Two bosons in a tilted box, in one dimension

Two bosons (ħ = m = 1) move in the continuum between hard walls at x = ±5, in the potential v(x) = 0.05x. They have the Gaussian repulsion w(r) = 2 exp(−r²). E is the lowest level, and E′ the second level.

Bounds, including those on one-particle levels and Onsager's cost, are rounded outwards (lower ones down, upper ones up). Gaps come from the printed numbers.

The lowest one-particle levels are:
orbital | free wavenumber | energy to first order in v | certified at least
1 | (1/10)π | 0.049 + 0 | 0.002
2 | (1/5)π | 0.197 + 0 | 0.206
3 | (3/10)π | 0.444 + 0 | 0.453
4 | (2/5)π | 0.790 + 0 | 0.795
Dropping w gives E ≥ 2 × 0.002 = 0.004.

Onsager: w is positive definite, so the two particles with countercharges 0.4 and 0.3 at −2.75 and 1.25 have energy ≥ 0, self-terms included. In place of their repulsion, v gains 0.4w(|x + 2.75|) + 0.3w(|x − 1.25|), at a cost of ½(2 + 0.4² + 0.3²)w(0) + 0.12w(4) ≤ 2.251. The new levels give E ≥ 2 × 0.284 − 2.251 = −1.683, worse than dropping w.

A preliminary trial state gives E ≤ 0.23. Bazley's inequality w ≥ P[P(w + c)⁻¹P]⁻¹P − c holds for any projection P and shift c > 0. If P keeps the orbital products with energy under the cutoff 0.23 + c, all others stay at or above 0.23, and a finite matrix gives the bound. For the orbitals (1,1) alone, ⟨w⟩ ≈ 0.653 would become 1/2.561 − 0.2 ≈ 0.190 at c = 0.2. The cutoff 0.43 keeps (1,1), (1,2) and (2,2), where 1/(w + 0.2) ≈ [[2.561, −0.627, −0.882], [−0.627, 2.852, 0.458], [−0.882, 0.458, 3.182]]. From unrounded entries and orbital energies, H becomes [[0.253, 0.081, 0.113], [0.081, 0.382, −0.031], [0.113, −0.031, 0.563]], which gives 0.179. The final trial state's main configurations in the first eight orbitals have these uncertified weights.
orbitals | energy | in that matrix's lowest state | in the final trial state
(1,1) | 2 × 0.002 = 0.004 | 0.7621 | 0.5089
(1,2) | 0.002 + 0.206 = 0.208 | 0.1542 | 0.2251
(2,2) | 2 × 0.206 = 0.412 | 0.0837 | 0.1468
(1,3) | 0.002 + 0.453 = 0.455 | left out | 0.0927
(2,3) | 0.206 + 0.453 = 0.659 | left out | 0.0075
(3,3) | 2 × 0.453 = 0.906 | left out | 0.0074
(1,4) | 0.002 + 0.795 = 0.797 | left out | 0.0060
all others | – | under 0.0005 | 0.0056

Rayleigh–Ritz gives upper bounds, and gaps are relative to w's effect, 0.223.
c | cutoff | states | lower | upper | gap | time
0.2 | 0.43 | 3 | 0.17 | 0.38 | 94% | 20 ms
1 | 1.23 | 8 | 0.2243 | 0.2326 | 3.7% | 20 ms
3 | 3.23 | 25 | 0.22712 | 0.22743 | 0.14% | 20 ms
10 | 10.23 | 80 | 0.2271954 | 0.2272043 | 0.0040% | 30 ms
So 0.2271954 ≤ E ≤ 0.2272043. The trial state has ⟨w⟩ ≈ 0.0508 and largest natural occupations 1.488, 0.467, 0.043, 0.002.

The same method encloses the other states.
state | bound without w | main orbitals and weight | lower | upper | minus E
second level | 0.208 | (1,2), 35% | 0.480882 | 0.480898 | [0.2536777, 0.2537026]
third level | 0.412 | (2,2), 52% | 0.682990 | 0.683004 | [0.4557857, 0.4558086]

Other repulsions give:
w | E | E′ − E
0.2 exp(−r²) | [0.06277, 0.06278] | [0.19890, 0.19892]
0.5 exp(−r²) | [0.12568, 0.12569] | [0.20012, 0.20014]
exp(−r²) | [0.18305, 0.18306] | [0.21982, 0.21984]
3 exp(−r²) | [0.24534, 0.24535] | [0.27025, 0.27027]